Random springs in a harmonic maple-leaf lattice: the zero-point energy

Atoms of mass 1 on the infinite maple-leaf lattice (the 3.3.3.3.6 tiling, whose bonds form disjoint hexagons, disjoint triangles and dimers) have one displacement x each. A site has 2 hexagon bonds, 2 triangle bonds and 1 dimer bond. A bond costs ½K(x_i − x_j)², with K = 4 (hexagon), 2 (triangle) and 1 (dimer). Independently, with probability 1/2, each hexagon bond has its stiffness multiplied by 9.
Bound the quantum ground-state energy per atom, e, with ħ = 1.

Bounds and ranges, including those in percent, are rounded outwards (lower ends down, upper ends up). Gaps and other percentages come from the printed bounds.

Let ξ = 1 or 9 be the factor on a hexagon bond's stiffness, so that ξ_k = ⟨ξᵏ⟩ = 5, 41, 365, 3281. With D the force-constant matrix in mass-weighted coordinates, e = ½ tr √D per atom. This is 1.7263 to 1.7264 if every ξ = 1, and 4.0324 to 4.0327 if every ξ = 9. It is jointly concave in the ξ's and, as a trace norm, jointly convex in their square roots. By Jensen's inequality, the uniform crystal with ξ = 5 gives e ≤ 3.120, and that with ξ = 4 = ⟨√ξ⟩² gives e ≥ 2.841. Raising one ξ lowers D^(−1/2), and with it the slope of e in any other, so e is also concave in the probability. Two pure domains thus give e ≥ 1/2 × 1.7263 + 1/2 × 4.0324 ≥ 2.879.

At most μ₀ = 1 mode per atom can have ω > 0. The moments μ_k = tr Dᵏ per atom are sums over closed walks on the springs. Staying on one has the weight K(1/m_i + 1/m_j), and stepping to another at the same atom ±K/m. Using one hexagon bond j times brings a factor ξ_j:
μ₁ = 5 + 8ξ₁ = 45
μ₂ = 34 + 80ξ₁ + 64ξ₂ + 32ξ₁² = 3858
μ₃ = 244 + 768ξ₁ + 960ξ₂ + 480ξ₁² + 512ξ₃ + 768ξ₁ξ₂ = 399764
μ₄ = 1784 + 6976ξ₁ + 11392ξ₂ + 6336ξ₁² + 10240ξ₃ + 15360ξ₁ξ₂ + 4096ξ₄ + 8192ξ₁ξ₃ + 4608ξ₂² + 1024ξ₁²ξ₂ = 44733560

Now 2e sums ω over the modes, and μ_k sums ω²ᵏ. By Hölder's inequality, e ≤ ½√(μ₀μ₁) ≤ 3.3542 and e ≥ ½√(μ₁³/μ₂) ≥ 2.4300. Polynomials that are nonnegative for ω ≥ 0 and have no odd power beyond ω, summed over the modes, do better:
(ω − 4)²(ω − 10)²(ω² + 28ω + 236) = ω⁶ − 272ω⁴ + 35376ω² − 219520ω + 377600 ≥ 0, so 439040e ≤ 377600μ₀ + 35376μ₁ − 272μ₂ + μ₃, or e ≤ 3.0064.
ω(ω − 6)²(ω − 11)²(355ω³ + 12070ω² + 145099ω + 648516) = 355ω⁸ − 115826ω⁶ + 13498435ω⁴ − 823218660ω² + 2824935696ω ≥ 0, so 5649871392e ≥ 823218660μ₁ − 13498435μ₂ + 115826μ₃ − 355μ₄, or e ≥ 2.7240.

Such polynomials with n double roots need the moments up to μ_2n, and the best roots are Gauss nodes. The moments are exact, from an expansion in the fluctuations of ξ with the listed number of terms.
n | μ_2n/μ_(2n−1) | terms | e ≥ | e ≤ | gap/upper bound | seconds from n − 1 to n
2 | 112 | 54 | 2.726 | 3.004 | 9.3% | 0.002
3 | 121 | 252 | 2.853 | 2.959 | 3.6% | 0.003
4 | 126 | 1118 | 2.890 | 2.947 | 1.9% | 0.005
5 | 130 | 4748 | 2.909 | 2.941 | 1.1% | 0.01
6 | 132 | 19705 | 2.9156 | 2.9376 | 0.75% | 0.06
8 | 136 | 325519 | 2.9252 | 2.9351 | 0.34% | 1
9 | 137 | 1304643 | 2.9273 | 2.9344 | 0.24% | 8
In all, 2.9273 ≤ e ≤ 2.9344.

The random mixture lies 1.6% to 2.0% above two pure domains. At other probabilities, with n = 8:
probability | μ₁ | μ₂ | e ≥ | e ≤ | excess over domains
0.1 | 19.4 | 857.68 | 1.9678 | 1.9761 | 0.5% to 1.0%
0.25 | 29 | 1906 | 2.3321 | 2.3421 | 1.2% to 1.8%
0.75 | 61 | 6066 | 3.4936 | 3.5017 | 1.0% to 1.4%
0.9 | 70.6 | 7513.68 | 3.8195 | 3.8259 | 0.4% to 0.7%